Order of two Bloch levels at Γ in a body-centred cubic lattice with space group Im3̄

A particle in the infinite continuum has H = −∇² + V, with

V = 1.5 C₁ − 0.6 C₂
C₁ = cos 2x cos y cos z + cyclic
C₂ = cos(3x + y) + cos(3x − y) + cyclic

Lengths are in units of a/2π and energies of (2πħ/a)²/2m, for a cube of side a. Reciprocal vectors G = (h, j, l) have integer entries with h + j + l even, and |G|² = h² + j² + l².

At Bloch vector k = (0, 0, 0), sector A is even under (x, y, z) → (−x, y, z) and (y, −z, −x). Sector B is odd under (−x, y, z), (x, y, −z) and (x, −y, −z). Bound their lowest levels, E_A and E_B, and Δ = E_B − E_A. “+ cyclic” adds the two images, under x → y → z → x, of all the terms before it in its sum.

Bounds are rounded outwards (lower ones down, upper ones up), and each term in a sum's upper bound is rounded up. Percentages, and bounds on Δ for this V, come from the printed numbers.

Term by term V ≥ −(1.5×3 + 0.6×6) = −8.1, and subdividing the cell proves V ≥ v = −4.09.

Sector A has symmetrized waves of kinetic energy 0, 2, 4, …, of which three are needed.

function | kinetic energy t | mean square
f₁ = 1 | 0 | 1
f₂ = cos 2x cos y cos z + cyclic | 6 | 3/8
f₃ = cos(3x + y) + cos(3x − y) + cyclic | 10 | 3

C₁f₁ = f₂
C₂f₁ = f₃
Vf₁ = 1.5 f₂ − 0.6 f₃

So f₁ has energy θ = 0, and squared couplings (after normalization) w₂ = 1.5²×(3/8) = 0.84375 and w₃ = 0.6²×3 = 1.08. W = V − v is nonnegative with mean 4.09 in f₁, so Cauchy–Schwarz gives W ≥ |Wf₁⟩⟨Wf₁|/⟨f₁, Wf₁⟩ (Aronszajn). This rank-one term lifts the lowest level of −∇² + v from −4.09 to at least E, for any E between that and the next level, −2.09, at which Σ w/(t + v − E) ≤ 4.09²/(E + 4.09) − 4.09. At E = −2.1 the left side is 0.84375/4.01 + 1.08/8.01 ≤ 0.211 + 0.135 = 0.346 and the right is at least 4.316, so E_A ≥ −2.1. V averages −0.225 in f₂, so f₁ + u f₂ has energy (1.125 u + 2.165625 u²)/(1 + 0.375 u²), and u = −0.25 gives E_A ≤ −0.14.

Sector B starts at t = 2, 6, 6, …, of which ten are needed.

function | t | mean square
g₁ = sin x sin z | 2 | 1/4
g₂ = sin 2x cos y sin z | 6 | 1/8
g₃ = sin x cos y sin 2z | 6 | 1/8
g₄ = sin 2x sin 2z | 8 | 1/4
g₅ = sin 2x cos 2y sin 2z | 12 | 1/8
g₆ = sin 3x cos y sin 2z | 14 | 1/8
g₇ = sin 2x cos y sin 3z | 14 | 1/8
g₈ = sin x cos 3y sin 2z | 14 | 1/8
g₉ = sin 4x cos y sin z | 18 | 1/8
g₁₀ = sin 2x sin 4z | 20 | 1/4

C₁g₁ = −(1/4) g₂ − (1/4) g₃ + (1/4) g₅ + (1/4) g₆ + (1/4) g₇
C₂g₁ = −g₂ − (1/2) g₄ + g₈ + g₉ + (1/2) g₁₀
Vg₁ = 0.225 g₂ − 0.375 g₃ + 0.3 g₄ + 0.375 g₅ + 0.375 g₆ + 0.375 g₇ − 0.6 g₈ − 0.6 g₉ − 0.3 g₁₀

Here θ = 2, and w₂ = 0.225²/2 = 0.0253125, w₃ = 0.375²/2 = 0.0703125, w₄ = 0.3² = 0.09, w₅ = 0.375²/2 = 0.0703125, w₆ = 0.375²/2 = 0.0703125, w₇ = 0.375²/2 = 0.0703125, w₈ = 0.6²/2 = 0.18, w₉ = 0.6²/2 = 0.18 and w₁₀ = 0.3² = 0.09. Now W has mean 4.09, and E = 1.6 lies between −2.09 and 1.91. The sum is 0.095625/0.31 + 0.09/2.31 + 0.0703125/6.31 + 0.320625/8.31 + 0.18/12.31 + 0.09/14.31 ≤ 0.309 + 0.039 + 0.012 + 0.039 + 0.015 + 0.007 = 0.421, against 4.09²/3.69 − 4.09 ≥ 0.443, so E_B ≥ 1.6. V averages 0 in g₃, so g₁ + u g₃ has energy (2 − 0.375 u + 3 u²)/(1 + 0.5 u²), and u = 0.093 gives E_B ≤ 1.99.

So far 1.74 ≤ Δ ≤ 4.09, which already puts A lower. Now let P project on a sector's n functions of least kinetic energy, listed above or not. Ritz's upper bound ignores the rest. Schur's lower bound keeps the couplings to them, but lowers V to −4.09 among them. Aronszajn's lowers W = V + 4.09 ≥ 0 to WP(PWP)⁻¹PW, and also bounds the second level, which Temple's inequality needs.

sector | n | Ritz (upper) | Schur | Aronszajn | Temple | (upper − best lower)/splitting | time
A | 1 | 0.00 | −2.10 | −2.10 | no bound | 97% | 4 ms
A | 3 | 0.00 | −0.55 | −0.47 | −0.87 | 22% | 3 ms
A | 7 | −0.2704 | −0.2790 | −0.2783 | −0.3094 | 0.36% | 3 ms
A | 16 | −0.2752 | −0.2771 | −0.2770 | −0.2897 | 0.083% | 4 ms
A | 36 | −0.2767943 | −0.2767988 | −0.2767987 | −0.2768653 | 0.00020% | 7 ms
B | 1 | 2.00 | 1.59 | 1.61 | no bound | 18% | 5 ms
B | 4 | 1.98 | 1.83 | 1.84 | 1.56 | 6.4% | 4 ms
B | 14 | 1.916 | 1.891 | 1.891 | 1.817 | 1.2% | 6 ms
B | 34 | 1.89707 | 1.89679 | 1.89680 | 1.89470 | 0.012% | 9 ms
B | 75 | 1.8968364 | 1.8968290 | 1.8968291 | 1.8967299 | 0.00034% | 22 ms

Hence 2.1736234 ≤ Δ ≤ 2.1736351, and A is lower. Among all the levels at this k (uncertified), E_A is band 1 and E_B is shared by bands 7 to 9.

First-order perturbation theory gives Δ = 2. Second order gives 0 − 0.84375/6 − 1.08/10 ≈ −0.2486 for A, which is provably too high, by about 1.3% of |Δ|. For B it gives 2 − 0.095625/4 − 0.09/6 − 0.0703125/10 − 0.320625/12 − 0.18/16 − 0.09/18 ≈ 1.9111, which is provably too high, by about 0.66% of |Δ|.

By Hellmann–Feynman, ⟨C⟩ is a level's slope in that term's amplitude. Every term has mean 0 in f₁ and g₁. The means in the converged states are uncertified, and the last column is proved.

term | mean in state A | in state B | Δ without the term
C₁ | −0.22 | −0.04 | [2.01, 2.02]
C₂ | 0.43 | 0.27 | [2.08, 2.09]